Overlapping pair projectors on a graph of six sites and eight bonds

Each site has d states, and Pᵢⱼ projects two sites on the pair state (i,j) = Σₖ|kk⟩/√d. Enclose the lowest eigenvalue E₀ of
  (a) H = −P₁₂ − P₁₃ − P₂₄ − P₃₅ − P₃₆ − P₄₅ − P₄₆ − P₅₆, with d = 3
  (b) H = −2P₁₂ − 2P₁₃ − 2P₂₄ − 2P₃₅ − 2P₃₆ − 2P₄₅ − 2P₄₆ − P₅₆, with d = 3
  (c) H = −2P₁₂ − 2P₁₃ − 2P₂₄ − 3P₃₅ − 3P₃₆ − 3P₄₅ − 3P₄₆ − 2P₅₆, with d = 5

Bounds, including intermediate ones, are rounded outwards (lower ones down, upper ones up). Percentages come from the rounded numbers as printed.

(a) Giving each term its own lowest eigenvalue, E₀ ≥ −8. Two projectors that share a site obey PP′P = P/d², so their ranges overlap by 1/d. Divide each bond's coupling into weights w for its two ends. Around one site, Σ wP is then at most the top eigenvalue of the Gram matrix with diagonal w and other entries √(ww′)/d. That matrix is diagonal plus rank one, so a number λ, no less than any w, is at least that eigenvalue if Σ w/(dλ − (d − 1)w) ≤ 1. Split −H into the left sides of
  (1/2)P₁₂ + (1/2)P₁₃ ≤ 2/3, as 0.5/1 + 0.5/1 = 1
  (1/2)P₁₂ + (1/2)P₂₄ ≤ 2/3, as 0.5/1 + 0.5/1 = 1
  (1/2)P₁₃ + (1/2)P₃₅ + (1/2)P₃₆ ≤ 5/6, as 0.5/1.5 + 0.5/1.5 + 0.5/1.5 = 1
  (1/2)P₂₄ + (1/2)P₄₅ + (1/2)P₄₆ ≤ 5/6, as 0.5/1.5 + 0.5/1.5 + 0.5/1.5 = 1
  (1/2)P₃₅ + (1/2)P₄₅ + (1/2)P₅₆ ≤ 5/6, as 0.5/1.5 + 0.5/1.5 + 0.5/1.5 = 1
  (1/2)P₃₆ + (1/2)P₄₆ + (1/2)P₅₆ ≤ 5/6, as 0.5/1.5 + 0.5/1.5 + 0.5/1.5 = 1
So E₀ ≥ −14/3 ≥ −4.6667.

For an upper bound, take a + b + c with a = (1,2)(3,5)(4,6), b = (1,2)(3,6)(4,5), c = (1,3)(2,4)(5,6). Two such products, drawn together, form loops, and overlap by d^(loops − pairs). Pᵢⱼ multiplies that by 1 if i and j are an odd number of steps apart on a loop, by 1/d if an even number, and by 1/d² if on different loops. So
  ⟨a|H|a⟩ = −(3 + 5/9) = −32/9
  ⟨a|b⟩ = 1/3, ⟨a|H|b⟩ = −(1/3)(5 + 1/3 + 2/9) = −50/27
  ⟨a|c⟩ = 1/9, ⟨a|H|c⟩ = −(1/9)(6 + 2/3) = −20/27
  ⟨b|H|b⟩ = −(3 + 5/9) = −32/9
  ⟨b|c⟩ = 1/9, ⟨b|H|c⟩ = −(1/9)(6 + 2/3) = −20/27
  ⟨c|H|c⟩ = −(3 + 5/9) = −32/9
and ⟨H⟩ = [−32/9 + 2·(−50/27) + 2·(−20/27) − 32/9 + 2·(−20/27) − 32/9]/[1 + 2·(1/3) + 2·(1/9) + 1 + 2·(1/9) + 1] = −156/37 ≤ −4.2162.

Hence −4.6667 ≤ E₀ ≤ −4.2162, a gap of 14% of the trial energy's depth below the spectrum's mean (at −8/9). Numerically (uncertified) E₀ ≈ −4.3847, so the lower bound has 63% of the slack.

(b) Term by term, E₀ ≥ −15. Split −H into the left sides of
  P₁₂ + (1/2)P₁₃ ≤ 1.1, as 1/1.3 + 0.5/2.3 ≤ 0.9867
  P₁₂ + (1/2)P₂₄ ≤ 1.1, as 1/1.3 + 0.5/2.3 ≤ 0.9867
  (3/2)P₁₃ + (3/2)P₃₅ + (3/2)P₃₆ ≤ 2.5, as 1.5/4.5 + 1.5/4.5 + 1.5/4.5 = 1
  (3/2)P₂₄ + (3/2)P₄₅ + (3/2)P₄₆ ≤ 2.5, as 1.5/4.5 + 1.5/4.5 + 1.5/4.5 = 1
  (1/2)P₃₅ + (1/2)P₄₅ + (1/2)P₅₆ ≤ 5/6, as 0.5/1.5 + 0.5/1.5 + 0.5/1.5 = 1
  (1/2)P₃₆ + (1/2)P₄₆ + (1/2)P₅₆ ≤ 5/6, as 0.5/1.5 + 0.5/1.5 + 0.5/1.5 = 1
So E₀ ≥ −133/15 ≥ −8.8667.

For an upper bound, take 2a + 2b + c with a = (1,2)(3,5)(4,6), b = (1,2)(3,6)(4,5), c = (1,3)(2,4)(5,6). So
  ⟨a|H|a⟩ = −(6 + 9/9) = −7
  ⟨a|b⟩ = 1/3, ⟨a|H|b⟩ = −(1/3)(10 + 1/3 + 4/9) = −97/27
  ⟨a|c⟩ = 1/9, ⟨a|H|c⟩ = −(1/9)(11 + 4/3) = −37/27
  ⟨b|H|b⟩ = −(6 + 9/9) = −7
  ⟨b|c⟩ = 1/9, ⟨b|H|c⟩ = −(1/9)(11 + 4/3) = −37/27
  ⟨c|H|c⟩ = −(5 + 10/9) = −55/9
and ⟨H⟩ = [4·(−7) + 8·(−97/27) + 4·(−37/27) + 4·(−7) + 4·(−37/27) − 55/9]/[4 + 8·(1/3) + 4·(1/9) + 4 + 4·(1/9) + 1] = −2749/339 ≤ −8.1091.

Hence −8.8667 ≤ E₀ ≤ −8.1091, a gap of 12% of the trial energy's depth below the spectrum's mean (at −5/3). Numerically E₀ ≈ −8.3642, so the lower bound has 66% of the slack.

(c) Term by term, E₀ ≥ −20. Split −H into the left sides of
  P₁₂ + P₁₃ ≤ 1.2, as 1/2 + 1/2 = 1
  P₁₂ + P₂₄ ≤ 1.2, as 1/2 + 1/2 = 1
  P₁₃ + (3/2)P₃₅ + (3/2)P₃₆ ≤ 1.93, as 1/5.65 + 1.5/3.65 + 1.5/3.65 ≤ 0.9990
  P₂₄ + (3/2)P₄₅ + (3/2)P₄₆ ≤ 1.93, as 1/5.65 + 1.5/3.65 + 1.5/3.65 ≤ 0.9990
  (3/2)P₃₅ + (3/2)P₄₅ + P₅₆ ≤ 1.93, as 1.5/3.65 + 1.5/3.65 + 1/5.65 ≤ 0.9990
  (3/2)P₃₆ + (3/2)P₄₆ + P₅₆ ≤ 1.93, as 1.5/3.65 + 1.5/3.65 + 1/5.65 ≤ 0.9990
So E₀ ≥ −10.12.

For an upper bound, take a + b with a = (1,2)(3,5)(4,6), b = (1,2)(3,6)(4,5). So
  ⟨a|H|a⟩ = −(8 + 12/25) = −212/25
  ⟨a|b⟩ = 1/5, ⟨a|H|b⟩ = −(1/5)(14 + 2/5 + 4/25) = −364/125
  ⟨b|H|b⟩ = −(8 + 12/25) = −212/25
and ⟨H⟩ = [−212/25 + 2·(−364/125) − 212/25]/[1 + 2·(1/5) + 1] = −712/75 ≤ −9.4933.

Hence −10.12 ≤ E₀ ≤ −9.4933, a gap of 7.2% of the trial energy's depth below the spectrum's mean (at −4/5).